The lowest level of charges 8 and 3 in a plane at R = 0.13, by local energies

In atomic units and in the 2D continuum, one electron has h = −∇²/2 − 8/r₁ − 3/r₂, with the two centres fixed 0.13 apart. Bound its lowest energy E.

Final and intermediate bounds are rounded outwards (lower ones down, upper ones up), with their coefficients and those of P rounded in the safe direction. Gaps come from the printed bounds.

1. The united atom. Giving the centres 8/11 and 3/11 of the kinetic energy makes h an average of two atoms of charge 11, whose lowest level here has n = 1/2: E ≥ −11²/(1/2) = −242.

2. Separation. Put ξ = (r₁ + r₂)/0.13, η = (r₂ − r₁)/0.13, x = (1 − η)/2 and ψ = (ξ + c)^σ·e^(βη − pξ)P(x), with σ = 1.43/(2p) − 1/2. Then hψ/ψ + 2p²/0.13² = (GP/P − f)/(2r₁r₂), where y = 1/(ξ + c),
f = σ[2pc + σ − 2(p(c² − 1) + c(σ − 1/2))y + (σ − 1)(c² − 1)y²] and GP = x(1 − x)(4(p² − β²)P + 4βP′ − P″) + (1 − 2x)((β − 0.65)P − (1/2)P′).
By Barta's inequality, P > 0 and GP ≥ P·max f prove that h is at least −2p²/R², with R the distance between the centres. P comes from the power series, and a polynomial is nonnegative on [0, 1] if its coefficients' running sums are.
At p = 1.18, σ = 1.43/2.36 − 1/2 ≈ 0.10593, and c = 1 gives f ≤ 0.262 + 0.084y ≤ 0.304 for 0 < y ≤ 1/2.
With β = 0.6, P = 1 − 0.71x + 0.68x² has GP − 0.304P = 0.001 + 0.02694x + 0.314664x² + 2.544144x³ − 2.808128x⁴, with running sums 0.001, 0.02794, 0.342604, 2.886748, 0.07862.
So E ≥ −2·1.18²/0.13² = −27848/169 ≥ −164.782.
At p = 1.147, σ = 1.43/2.294 − 1/2 ≈ 0.12337, and c = 1.1 gives f ≤ 0.3266 + 0.0428y − 0.0227y² ≤ 0.3419 for 0 < y ≤ 1/2.1.
With β = 0.5, P = 1 − 0.984x + 0.698x² − 0.206x³ + 0.114x⁴ has GP − 0.3419P = 0.0001 + 0.0004656x + 0.001780776x² + 0.002148752x³ + 0.000881256x⁴ + 0.48617952x⁵ − 0.485917704x⁶, with running sums 0.0001, 0.0005656, 0.002346376, 0.004495128, 0.005376384, 0.491555904, 0.0056382.
So E ≥ −2·1.147²/0.13² ≥ −155.694.
At p = 1.1447, σ = 1.43/2.2894 − 1/2 ≈ 0.12462, and c = 1.13 gives f ≤ 0.33792 + 0.02673y − 0.03020y² ≤ 0.34384 for 0 < y ≤ 1/2.13.
With β = 0.5, P = 1 − 0.98768x + 0.68868x² − 0.21094x³ + 0.10728x⁴ − 0.00407x⁵ + 0.01161x⁶ has GP − 0.34384P = 0.0000282512x − 0.0000029901248x² + 0.0000680518096x³ + 0.0000684346968x⁴ + 0.0000570767992x⁵ + 0.118750932314x⁶ − 0.0693325949952x⁷ − 0.0492421008996x⁸, with running sums 0, 0.0000282512, 0.0000252610752, 0.0000933128848, 0.0001617475816, 0.0002188243808, 0.1189697566948, 0.0496371616996, 0.0003950608.
So E ≥ −2·1.1447²/0.13² ≥ −155.070.

3. The reverse inequality. If GP ≤ fP everywhere, ψ is a trial state with energy at most −2p²/0.13². With c = 1.13, p = 1.1403 gives f ≥ 0.343497 + 0.026856y − 0.030706y² ≥ 0.34349.
With β = 0.5, P = 1 − 0.98698x + 0.67576x² − 0.21295x³ + 0.09971x⁴ − 0.00782x⁵ + 0.00837x⁶ + 0.00048x⁷ has GP − 0.34349P = −0.0000188798x + 0.0000162730072x² − 0.0000158332736x³ + 0.0000072176044x⁴ − 0.0002906138824x⁵ − 0.0001047040908x⁶ + 0.0000905224684x⁷ − 0.0397229658804x⁸ − 0.0020165454528x⁹, with running sums 0, −0.0000188798, −0.0000026067928, −0.0000184400664, −0.000011222462, −0.0003018363444, −0.0004065404352, −0.0003160179668, −0.0400389838472, −0.0420555293.
So E ≤ −2·1.1403²/0.13² ≤ −153.879.

Result: −155.070 ≤ E ≤ −153.879. Relative to the trial state's total binding, 153.879, the gaps are 57.3% (united atom), 7.1% (P of degree 2), 1.2% (P of degree 4) and 0.77% (P of degree 6). Numerical separation gives −154.933 (uncertified), 0.137 above the lower bound and 1.054 below the upper. At p = 1.1447, the best functions of ξ and η would have max f ≈ 0.343770 and min GP/P ≈ 0.344819 (uncertified), where the proof has 0.34384 for both.
With the centres' own energy 24/0.13, the total lies between 29.545 and 30.737, at least 157.545 above the separated limit −128.

Second case. One electron has h = −∇²/2 − 8/r₁ − 3/r₂, with the two centres fixed 0.2 apart.

1. The united atom. As in the last case.

2. Separation. Put ξ = (r₁ + r₂)/0.2, η = (r₂ − r₁)/0.2, x = (1 − η)/2 and ψ = (ξ + c)^σ·e^(βη − pξ)P(x), with σ = 2.2/(2p) − 1/2. Then hψ/ψ + 2p²/0.2² = (GP/P − f)/(2r₁r₂), where y = 1/(ξ + c),
f = σ[2pc + σ − 2(p(c² − 1) + c(σ − 1/2))y + (σ − 1)(c² − 1)y²] and GP = x(1 − x)(4(p² − β²)P + 4βP′ − P″) + (1 − 2x)((β − 1)P − (1/2)P′).
At p = 1.77, σ = 2.2/3.54 − 1/2 ≈ 0.12147, and c = 1 gives f ≤ 0.445 + 0.092y ≤ 0.491 for 0 < y ≤ 1/2.
With β = 1, P = 1 − 0.99x + 1.35x² has GP − 0.491P = 0.004 + 0.01769x + 2.519266x² + 9.163944x³ − 11.51766x⁴, with running sums 0.004, 0.02169, 2.540956, 11.7049, 0.18724.
So E ≥ −2·1.77²/0.2² = −156.645.
At p = 1.708, σ = 2.2/3.416 − 1/2 ≈ 0.14403, and c = 1.09 gives f ≤ 0.5571 + 0.0193y − 0.0231y² ≤ 0.5612 for 0 < y ≤ 1/2.09.
With β = 1.1, P = 1 − 0.923x + 0.69x² − 0.05x³ + 0.265x⁴ has GP − 0.5612P = 0.0003 + 0.0005436x + 0.002297312x² + 0.008327328x³ + 4.39828056x⁴ − 2.56584736x⁵ − 1.80969984x⁶, with running sums 0.0003, 0.0008436, 0.003140912, 0.01146824, 4.4097488, 1.84390144, 0.0342016.
So E ≥ −2·1.708²/0.2² ≥ −145.864.
At p = 1.703, σ = 2.2/3.406 − 1/2 ≈ 0.14592, and c = 1.09 gives f ≤ 0.5631 + 0.0192y − 0.0234y² ≤ 0.5671 for 0 < y ≤ 1/2.09.
With β = 1.2, P = 1 − 0.735x + 0.482x² + 0.009x³ + 0.178x⁴ + 0.147x⁵ has GP − 0.5671P = 0.0004 + 0.0016545x − 0.00109266x² + 0.003593512x³ − 0.003159228x⁴ + 4.647337584x⁵ − 3.767865916x⁶ − 0.858602892x⁷, with running sums 0.0004, 0.0020545, 0.00096184, 0.004555352, 0.001396124, 4.648733708, 0.880867792, 0.0222649.
So E ≥ −2·1.703²/0.2² ≥ −145.011.
At p = 1.7, σ = 2.2/3.4 − 1/2 ≈ 0.14706, and c = 1.09 gives f ≤ 0.5667 + 0.0191y − 0.0235y² ≤ 0.5706 for 0 < y ≤ 1/2.09.
With β = 1.2, P = 1 − 0.742x + 0.457x² − 0.027x³ + 0.126x⁴ + 0.088x⁵ + 0.081x⁶ has GP − 0.5706P = 0.0004 + 0.0003852x + 0.0031358x² − 0.0015938x³ + 0.0009044x⁴ + 0.0241872x⁵ + 2.8511814x⁶ − 2.4058x⁷ − 0.4698x⁸, with running sums 0.0004, 0.0007852, 0.003921, 0.0023272, 0.0032316, 0.0274188, 2.8786002, 0.4728002, 0.0030002.
So E ≥ −2·1.7²/0.2² = −144.5.

3. The reverse inequality. If GP ≤ fP everywhere, ψ is a trial state with energy at most −2p²/0.2². With c = 1.09, p = 1.694 gives f ≥ 0.57384 + 0.01898y − 0.02390y² ≥ 0.5738.
With β = 1.5, P = 1 − 0.147x + 0.154x² + 0.085x³ + 0.074x⁴ + 0.052x⁵ + 0.03x⁶ + 0.011x⁷ has GP − 0.5738P = −0.0003 − 0.0016074x + 0.001244832x² − 0.003231256x³ − 0.001480736x⁴ − 0.011101584x⁵ − 0.009241968x⁶ − 0.164339768x⁷ − 0.520092336x⁸ − 0.027263984x⁹, with running sums −0.0003, −0.0019074, −0.000662568, −0.003893824, −0.00537456, −0.016476144, −0.025718112, −0.19005788, −0.710150216, −0.7374142.
So E ≤ −2·1.694²/0.2² ≤ −143.481.

Result: −144.5 ≤ E ≤ −143.481. Relative to the trial state's total binding, 143.481, the gaps are 68.7% (united atom), 9.2% (P of degree 2), 1.7% (P of degree 4), 1.1% (P of degree 5) and 0.71% (P of degree 6). Numerical separation gives −144.102 (uncertified). At p = 1.7, the best functions of ξ and η would have max f ≈ 0.57041 and min GP/P ≈ 0.57532 (uncertified), where the proof has 0.5706 for both.
With the centres' own energy 24/0.2, the total lies between −24.5 and −23.481, at least 103.5 above the separated limit −128.